Rabi model: fifth level of a sector

A doublet (σz = ±1, σ₊ = σ₋† = |↑⟩⟨↓|) couples to an untruncated oscillator a. In units of a's quantum,
H = a†a + 1.5σz + 0.2(a + a†)(σ₊ + σ₋).
Enclose the fifth-lowest eigenvalue E among the states that H connects to |0,↓⟩ (no quanta).

Bounds are rounded outwards (lower ones down, upper ones up). Gaps come from the printed numbers.

aσ₊ annihilates |0,↓⟩, and a†σ₊ and a†σ₋ alternately generate |0,↓⟩, |1,↑⟩, |2,↓⟩, |3,↑⟩, |4,↓⟩, …. In this chain d(n) = ⟨n|H|n⟩ and β(n) = ⟨n−1|H|n⟩², counting sites from 0.
|2j,↓⟩: d(2j) = 2j − 1.5, β(2j) = 0.04(2j).
|2j+1,↑⟩: d(2j+1) = (2j+1) + 1.5 = 2j + 2.5, β(2j+1) = 0.04(2j+1).
Thus d = −1.5, 2.5, 0.5, 4.5, 2.5, 6.5, 4.5, 8.5, … and β = 0, 0.04, 0.08, 0.12, 0.16, 0.2, 0.24, 0.28, ….

For any weight q > 0, a link can lower the energy by at most qψ(n)² + (β/q)ψ(n−1)², by a completed square. So H ≥ diag R, with R(n) = d(n) − q(n) − β(n+1)/q(n+1) and q(0) = 0. For the tail, q(2j) = 0.25(2j) and q(2j+1) = 0.5(2j+1) give
R(2j) = 2j − 1.5 − 0.25(2j) − 0.08 = 1.5j − 1.58,
R(2j+1) = 2j + 2.5 − 0.5(2j+1) − 0.16 = j + 1.84.
Beyond site 8, R(n) ≥ R(9) = 5.84 ≥ x = 4.323, so there the pivots of H − x, eliminated inwards by p(n) = d(n) − x − β(n+1)/p(n+1), are at least q(n). From q(9) = 4.5, rounding down:
p(8): 2.177 − 0.36/4.5 → 2.097
p(7): 4.177 − 0.32/2.097 → 4.024
p(6): 0.177 − 0.28/4.024 → 0.107
p(5): 2.177 − 0.24/0.107 → −0.066
p(4): −1.823 + 0.2/0.066 → 1.207
p(3): 0.177 − 0.16/1.207 → 0.044
p(2): −3.823 − 0.12/0.044 → −6.551
p(1): −1.823 + 0.08/6.551 → −1.811
p(0): −5.823 + 0.04/1.811 → −5.801
With four negative pivots, Sylvester's law of inertia allows at most four levels below x, so E ≥ 4.323.

Cutting the chain after site 8 can only raise each level (Ritz). At x = 4.325, rounding up:
p(8): 2.175 → 2.175
p(7): 4.175 − 0.32/2.175 → 4.028
p(6): 0.175 − 0.28/4.028 → 0.106
p(5): 2.175 − 0.24/0.106 → −0.089
p(4): −1.825 + 0.2/0.089 → 0.423
p(3): 0.175 − 0.16/0.423 → −0.203
p(2): −3.825 + 0.12/0.203 → −3.233
p(1): −1.825 + 0.08/3.233 → −1.8
p(0): −5.825 + 0.04/1.8 → −5.802
Five are negative, so E < 4.325.

Likewise, with more digits and enough sites to converge, for levels 1 to 6:
level | uncoupled | lower | upper
1 | −1.5 | −1.5101 | −1.5100
2 | 0.5 | 0.4316 | 0.4317
3 | 2.5 | 2.3764 | 2.3765
4 | 2.5 | 2.5483 | 2.5484
5 | 4.5 | 4.3239 | 4.3240
6 | 4.5 | 4.6034 | 4.6035
Levels 3 and 4 stay at least 0.171 apart.

Levels 4 to 6 have the mean spacing D ≈ 1.03. Each row is a separate certificate, whose pivots keep more digits than the worked ones.
last site kept | lower (pivots) | upper (chain cut there) | gap/D | time
4 | 2.92 (tail) | 4.61 | 1.6 | 5 ms
5 | 2.92 (tail) | 4.61 | 1.6 | 9 ms
6 | 4.314 | 4.390 | 0.074 | 3 ms
7 | 4.3237 | 4.3263 | 0.0025 | 3 ms
9 | 4.3239169 | 4.3239188 | 1.8e-6 | 3 ms
10 | 4.323917653 | 4.323917675 | 2.1e-8 | 3 ms
(tail): set by the least R further out.

The uncertified eigenvector's largest weights are 93.2% on |6,↓⟩ and 4.4% on |5,↑⟩, with ⟨a†a⟩ ≈ 5.96 and ⟨σz⟩ ≈ −0.870.